Finite-size gap criteria for a qutrit chain with a matrix-product ground state

On an infinite chain with the states |0⟩, |1⟩, |2⟩, Ω has amplitudes ⋯A(s₁)A(s₂)⋯, where
A(0) = [[3,−2], [−1,2]]
A(1) = [[3,1], [0,1]]
A(2) = [[1,0], [1,1]]
In H = Σhᵢ, each h projects 2 adjacent sites on the kernel of their density matrix in Ω. Bound the bulk gap Δ.

All bounds are rounded outwards (lower ones down, upper ones up). The percentage width comes from the printed bounds.

The entries of A(s₁)A(s₂) give the 2-site states that occur in Ω:
(1,1): 11|00⟩ + 9|01⟩ + |02⟩ + 8|10⟩ + 9|11⟩ + 4|12⟩ + 3|20⟩ + 3|21⟩ + |22⟩
(1,2): −10|00⟩ + |01⟩ − 2|02⟩ − 4|10⟩ + 4|11⟩ + |12⟩ − 2|20⟩ + |21⟩
(2,1): −5|00⟩ − 3|01⟩ + |02⟩ − |10⟩ + |12⟩ + 2|20⟩ + 3|21⟩ + 2|22⟩
(2,2): 6|00⟩ + |01⟩ + 2|02⟩ + 2|10⟩ + |11⟩ + |12⟩ + 2|21⟩ + |22⟩
They span 4 of 9 dimensions. Products of length 2 span all 2×2 matrices and 3 sites have exactly 4 zero-energy states. So on any longer stretch those differ only by their end indices, and Ω is the infinite chain's only one. The range of h is the orthogonal complement, spanned by these vectors:
|00⟩ + |01⟩ − 3|02⟩ − 2|10⟩ − |11⟩ + |20⟩ + |21⟩ + 2|22⟩
|00⟩ − |01⟩ − |02⟩ − 2|10⟩ + 4|12⟩ + |20⟩ − |21⟩ − |22⟩
2|01⟩ + 2|02⟩ − 2|10⟩ − 3|12⟩ + 2|20⟩ + |21⟩ − |22⟩
|00⟩ − 2|01⟩ − 3|02⟩ + 2|11⟩ − 3|12⟩ + |21⟩ + |22⟩
|01⟩ + |02⟩ − |10⟩ + |12⟩ − 4|21⟩ + 6|22⟩

H² is H plus anticommutators, and only those of overlapping terms can be negative. Projectors obey {h₁,h₂} ≥ −c(h₁ + h₂), where c² is the largest eigenvalue x < 1 of h₁h₂. Its distinct blocks with such an x above 0:
On the 27 states connected to |000⟩ h₁ and h₂ have ranks 15 and 15; x = 0.731
So c ≤ 0.855: H² ≥ (1 − 2c)H has coefficient −0.71 and fails.

Finite-size criteria. Let εₘ be the least nonzero level of m consecutive terms. Here ε₅ ≥ 0.0752, so for weights wⱼ the translates of (Σwⱼhⱼ)² sum to at least ε₅(Σwⱼ)²H/5, by Cauchy–Schwarz. That sum counts the products of terms n apart with weight qₙ = Σwⱼwⱼ₊ₙ. Compared with q₁H², it lacks only products of commuting terms, which are ≥ 0, and h² = h bounds its excess.
Knabe's flat weights: w = (1, 1, 1, 1, 1), q = (5, 4, 3, 2, 1), so 4H² + H ≥ (5²/5)·0.0752H, which is empty unless ε₅ > 1/5.
Gosset and Mozgunov's j(m + 1 − j): w = (5, 8, 9, 8, 5), q = (259, 224, 154, 80, 25), so 224H² + 35H ≥ (35²/5)·0.0752H, which is empty unless ε₅ > 1/7.

The transfer map E(X) = ΣA(s)XA(s)ᵀ is [[19,−3,−3,5], [−2,10,2,−3], [−2,2,10,−3], [2,−1,−1,6]] on X₁₁,X₁₂,X₂₁,X₂₂. From (x − 8)(x³ − 37x² + 386x − 1118) = 0 its top eigenvalue is λ = 21.41, with left eigenvector L = [[1,−0.3685], [−0.3685,0.4680]] and right R = [[1,−0.2649], [−0.2649,0.1642]]. The next in modulus is 10.72, so the correlation length is 1.45.

One site has density matrix [[0.674,0.427,0.102], [0.427,0.298,0.074], [0.102,0.074,0.028]]. A single mode Σₓe^(ikx)(Oₓ − ⟨O⟩)Ω is orthogonal to Ω, so Δ is at most its energy f/S, where f and S are the Fourier sums over all x of ⟨O₀†HOₓ⟩ and of the connected Cₓ = ⟨O₀†Oₓ⟩. Cₓ and S come from unrounded values:
O | ⟨O⟩ | C₀, C₁, C₂ | f | k | S | Δ ≤
|0⟩⟨0| | 0.674 | 0.220, 0.0394, 0.0198 | 0.1246 − 0.07317 cos k | 0 | 0.3775 | 0.137
|0⟩⟨1| | 0.427 | 0.116, −0.0159, −0.00708 | 0.0903 − 0.0690 cos k | 0 | 0.0604 | 0.353
|0⟩⟨2| | 0.102 | 0.0174, −0.00242, −0.00124 | 0.014875 − 0.0071683 cos k | π/3 | 0.017500 | 0.646
|1⟩⟨0| | 0.427 | 0.492, −0.0159, −0.00708 | 0.471 − 0.237 cos k | 0 | 0.437 | 0.536
|1⟩⟨1| | 0.298 | 0.209, 0.0242, 0.0122 | 0.1702 − 0.09419 cos k | 0 | 0.3068 | 0.248
|1⟩⟨2| | 0.0738 | 0.0223, 0.00656, 0.00277 | 0.01884 + 0.0001992 cos k | 0 | 0.04530 | 0.421
|2⟩⟨0| | 0.102 | 0.664, −0.00242, −0.00124 | 0.698 − 0.249 cos k | 0 | 0.654 | 0.687
|2⟩⟨1| | 0.0738 | 0.293, 0.00656, 0.00277 | 0.3008 − 0.1467 cos k | 0 | 0.3156 | 0.489
|2⟩⟨2| | 0.0277 | 0.0270, 0.00124, 0.000512 | 0.03041 − 0.009163 cos k | 0 | 0.03136 | 0.678
Optimizing a plane wave of one tensor B that replaces the A's on 1, 2, 3, 4, 5 sites (8, 24, 72, 216, 648 parameters, 3 s) gives Δ ≤ 0.0812, 0.0787, 0.0779, 0.0775, 0.0773 at k = 0.

The lower bounds from each length follow, but no length makes a finite-size criterion positive. A semidefinite program also finds a γ for which H² − γH splits into positive m-term pieces and positive distant products, so Δ ≥ γ.
m | largest matrix | εₘ ≥ | unknowns in the program | γ | seconds
2 | 27 | 0.1451 | 15 | 0.00995 | 0.02
3 | 81 | 0.1035 | 276 | 0.0550 | 0.2
4 | 243 | 0.0846 | 3003 | 0.0657 | 10
5 | 729 | 0.0752 | – | not run | 0.6

So 0.0657 ≤ Δ ≤ 0.0773, a width of 15% of the upper bound.

Multiplying A(0) by t and rebuilding h gives these brackets, from γ on 3 terms and B on 4 sites:
t | correlation length | Δ
1/3 | 1.06 | 0.116 to 0.193
1/2 | 1.31 | 0.103 to 0.131
1 | 1.45 | 0.0550 to 0.0775
2 | 0.879 | 0.0314 to 0.0900
3 | 0.785 | 0 to 0.0541